3-state Potts chain, with J₁, J₂, J₃ and h

Each site of an infinite chain has a colour s, which is a, b or c. The energy is the sum over i of w = J₁δ(sᵢ₋₁, sᵢ) + J₂δ(sᵢ₋₂, sᵢ) + J₃δ(sᵢ₋₃, sᵢ) − hδ(sᵢ, a). Bound the least energy per site, E₀, over all sequences, for (J₁, J₂, J₃, h) = (−2, 2, 2, 1), (−1, 1, 5, 5) and (−5, 5, −3, 1).

The colours other than a are equivalent, so after each step they are renamed in order of first appearance in the state. A sequence is a walk v → v′ on 14 states, the last three symbols, and w(x) is the cost of appending x. For any function u, u(v′) − u(v) telescopes, so E₀ ≥ min [w + u(v′) − u(v)] over all steps. Any cycle's mean cost is an upper bound, and the best u reaches the minimum mean cycle.

For (−2, 2, 2, 1), no step is cheaper than appending a to bba, so E₀ ≥ −2 − 1 = −3. Howard's policy iteration chooses one step p from each state, at first the cheapest. It keeps the best cycle, reroutes the states that miss it, and solves u(v) = w − (cycle mean) + u(v′) along p. The next round takes the steps of least w + u(v′). The table gives each round's p, after rerouting, and its u.

v | w(a) | w(b) | w(c) | p₁ | u₁ | p₂ | u₂
aaa | 1 | 0 | 0 | b | 0 | b | 4/3
aab | 3 | −2 | 0 | b | −7/6 | b | 0
aba | −1 | 2 | 0 | a | 1/3 | c | 4/3
abb | 1 | 0 | 0 | b | −1/3 | c | 2/3
abc | 1 | 2 | −2 | c | −7/3 | c | −2/3
baa | −1 | 2 | 0 | a | 1/6 | c | 4/3
bab | 1 | 0 | 0 | b | 5/6 | c | 2/3
bac | 1 | 2 | −2 | c | −7/6 | c | 0
bba | −3 | 4 | 0 | a | −5/3 | a | −1/3
bbb | −1 | 2 | 0 | a | −3/2 | a | 0
bbc | −1 | 4 | −2 | c | −7/3 | c | −2/3
bca | −3 | 2 | 2 | a | −5/3 | a | −1/3
bcb | −1 | 0 | 2 | a | −3/2 | a | 0
bcc | −1 | 2 | 0 | a | −3/2 | a | 0

Gaps are relative to the full range of the energy per site, from the minimum to the maximum mean cycle, 10/3.
Round 1: repeating (aaabbb) gives E₀ ≤ −7/6. The worst step, bab → abc, gives E₀ ≥ −7/3 − 5/6 = −19/6, a gap of 60%.
Round 2: repeating (aabbcc) gives E₀ ≤ −4/3. Take u = u₂. Then no excess Δ = w + u(v′) − u(v) + 4/3 is negative:

v | u | Δ(a) | Δ(b) | Δ(c)
aaa | 4/3 | 7/3 | 0 | 0
aab | 0 | 17/3 | 0 | 2/3
aba | 4/3 | 1/3 | 8/3 | 0
abb | 2/3 | 4/3 | 2/3 | 0
abc | −2/3 | 8/3 | 4 | 0
baa | 4/3 | 1/3 | 2 | 0
bab | 2/3 | 3 | 4/3 | 0
bac | 0 | 11/3 | 8/3 | 0
bba | −1/3 | 0 | 19/3 | 5/3
bbb | 0 | 0 | 10/3 | 2/3
bbc | −2/3 | 2/3 | 6 | 0
bca | −1/3 | 0 | 11/3 | 13/3
bcb | 0 | 0 | 4/3 | 10/3
bcc | 0 | 0 | 8/3 | 4/3

Δ vanishes along bcc → bba → baa → aab → abb → bbc → bcc, which repeats (aabbcc), so E₀ = (3J₁ − 2h)/6 = −4/3. No other cycle ties. Now vary h alone. As E₀ is concave, certificates at the crossings and limits (not shown) prove the whole table.

a ground state | E₀ | range
(bbbccc) | −2/3 | h ≤ −1
(aabbcc) | (−3 − h)/3 | −1 ≤ h ≤ 3/2
(aaabbcc) | (−6 − 3h)/7 | 3/2 ≤ h ≤ 8/3
(aaabb) | (−2 − 3h)/5 | 8/3 ≤ h ≤ 6
(a) | 2 − h | h ≥ 6

For (−1, 1, 5, 5), no step is cheaper than appending a to bba, so E₀ ≥ −1 − 5 = −6.

v | w(a) | w(b) | w(c) | p₁ | u₁ | p₂ | u₂ | p₃ | u₃ | p₄ | u₄
aaa | 0 | 0 | 0 | a | 0 | b | 12/5 | b | 0 | b | 0
aab | 1 | −1 | 0 | b | −12 | c | 0 | c | −17/6 | c | −17/6
aba | −1 | 1 | 0 | a | −6 | c | 37/5 | b | 1 | a | −1/3
abb | 0 | 0 | 0 | a | −11 | b | −7/5 | b | −14/3 | b | −14/3
abc | 0 | 1 | −1 | c | −17 | c | −12/5 | c | −17/3 | c | −17/3
baa | −5 | 5 | 0 | a | −5 | c | 12/5 | a | −13/6 | a | −13/6
bab | −4 | 4 | 0 | a | −10 | c | 0 | c | −17/6 | c | −17/6
bac | −4 | 5 | −1 | a | −10 | b | 5 | c | −17/6 | c | −17/6
bba | −6 | 6 | 0 | a | −11 | a | −6/5 | a | −16/3 | a | −16/3
bbb | −5 | 5 | 0 | a | −16 | a | −19/5 | a | −15/2 | a | −15/2
bbc | −5 | 6 | −1 | a | −16 | c | −12/5 | a | −15/2 | a | −15/2
bca | −6 | 5 | 1 | a | −11 | a | −6/5 | a | −16/3 | a | −16/3
bcb | −5 | 4 | 1 | a | −16 | a | −19/5 | a | −15/2 | a | −15/2
bcc | −5 | 5 | 0 | a | −16 | a | −19/5 | a | −15/2 | a | −15/2

Gaps are relative to the full range, 47/6.
Round 1: repeating (a) gives E₀ ≤ 0. A worst step, aaa → aab, gives E₀ ≥ −12, a gap of 153%.
Round 2: repeating (aabcc) gives E₀ ≤ −12/5. The worst step, bac → abb, gives E₀ ≥ −1 − 7/5 − 5 = −37/5, a gap of 64%.
Round 3: repeating (aaabcc) gives E₀ ≤ −17/6. The worst step, aba → baa, gives E₀ ≥ −1 − 13/6 − 1 = −25/6, a gap of 17%.
Round 4: repeating (aaabcc) gives E₀ ≤ −17/6. Take u = u₄. Then no excess Δ = w + u(v′) − u(v) + 17/6 is negative:

v | u | Δ(a) | Δ(b) | Δ(c)
aaa | 0 | 17/6 | 0 | 0
aab | −17/6 | 19/3 | 0 | 0
aba | −1/3 | 0 | 4/3 | 1/3
abb | −14/3 | 13/6 | 0 | 0
abc | −17/3 | 19/6 | 2 | 0
baa | −13/6 | 0 | 43/6 | 13/6
bab | −17/6 | 4/3 | 5 | 0
bac | −17/6 | 4/3 | 5 | 0
bba | −16/3 | 0 | 34/3 | 16/3
bbb | −15/2 | 0 | 47/6 | 17/6
bbc | −15/2 | 0 | 53/6 | 11/6
bca | −16/3 | 0 | 31/3 | 19/3
bcb | −15/2 | 0 | 41/6 | 23/6
bcc | −15/2 | 0 | 47/6 | 17/6

Δ vanishes along bbb → bba → baa → aaa → aab → abb → bbb, which repeats (aaabbb), so E₀ = (4J₁ + 2J₂ − 3h)/6 = −17/6. Other cycles, such as (aaabbc) and (aaabcc), have no excess either. In all, 13 steps on 10 states lie on such cycles. The largest eigenvalue of their adjacency matrix is the root 1.3480 of x⁶ − 6, whose logarithm, 0.299, is the residual entropy per site. Now vary h alone.

a ground state | E₀ | range
(bbbccc) | −1/3 | h ≤ −1/2
(aabbcc) | (−3 − 2h)/6 | −1/2 ≤ h ≤ 3/4
(aaabbcc) | (−3 − 3h)/7 | 3/4 ≤ h ≤ 4/3
(aaabbb) | (−2 − 3h)/6 | 4/3 ≤ h ≤ 28/3
(aaabb) | (3 − 3h)/5 | 28/3 ≤ h ≤ 11
(a) | 5 − h | h ≥ 11

For (−5, 5, −3, 1), no step is cheaper than appending a to aba, so E₀ ≥ −5 − 3 − 1 = −9.

v | w(a) | w(b) | w(c) | p₁ | u₁ | p₂ | u₂ | p₃ | u₃
aaa | −4 | 0 | 0 | b | 9/2 | b | 9/2 | b | 9/2
aab | 1 | −5 | 0 | b | 0 | b | 0 | b | 0
aba | −9 | 5 | 0 | a | −3 | a | −3 | a | −3
abb | −4 | 0 | 0 | a | 1/2 | a | 1/2 | a | 1/2
abc | −4 | 5 | −5 | a | 1/2 | a | 1/2 | a | 1/2
baa | −1 | −3 | 0 | b | 3/2 | b | 3/2 | b | 3/2
bab | 4 | −8 | 0 | b | −3 | b | −3 | b | −3
bac | 4 | −3 | −5 | c | 0 | c | 0 | c | 0
bba | −6 | 2 | 0 | a | 0 | a | 0 | a | 0
bbb | −1 | −3 | 0 | a | 7/2 | a | 7/2 | a | 7/2
bbc | −1 | 2 | −5 | a | 7/2 | a | 7/2 | c | 3
bca | −6 | −3 | 5 | a | 0 | a | 0 | a | 0
bcb | −1 | −8 | 5 | b | 3/2 | b | 0 | b | 0
bcc | −1 | −3 | 0 | b | 5 | a | 7/2 | a | 7/2

Gaps are relative to the full range, 19/2.
Round 1: repeating (aabb) gives E₀ ≤ −9/2. The worst step, bcc → bba, gives E₀ ≥ −1 − 5 = −6, a gap of 16%.
Round 2: repeating (aabb) gives E₀ ≤ −9/2. The worst step, bbc → bcc, gives E₀ ≥ −5 + 7/2 − 7/2 = −5, a gap of 5.3%.
Round 3: repeating (aabb) gives E₀ ≤ −9/2. Take u = u₃. Then no excess Δ = w + u(v′) − u(v) + 9/2 is negative:

v | u | Δ(a) | Δ(b) | Δ(c)
aaa | 9/2 | 1/2 | 0 | 0
aab | 0 | 5/2 | 0 | 5
aba | −3 | 0 | 19/2 | 15/2
abb | 1/2 | 0 | 15/2 | 7
abc | 1/2 | 0 | 9 | 5/2
baa | 3/2 | 13/2 | 0 | 3
bab | −3 | 17/2 | 0 | 8
bac | 0 | 11/2 | 2 | 0
bba | 0 | 0 | 7/2 | 9/2
bbb | 7/2 | 0 | 3/2 | 4
bbc | 3 | 1/2 | 7/2 | 0
bca | 0 | 0 | 3/2 | 13/2
bcb | 0 | 7/2 | 0 | 19/2
bcc | 7/2 | 0 | 1 | 9/2

Δ vanishes along abb → bba → baa → aab → abb, which repeats (aabb), so E₀ = (J₁ + J₃ − h)/2 = −9/2. No other cycle ties. Now vary h alone.

a ground state | E₀ | range
(bbcc) | −4 | h ≤ 0
(aabb) | (−8 − h)/2 | 0 ≤ h ≤ 2
(a) | −3 − h | h ≥ 2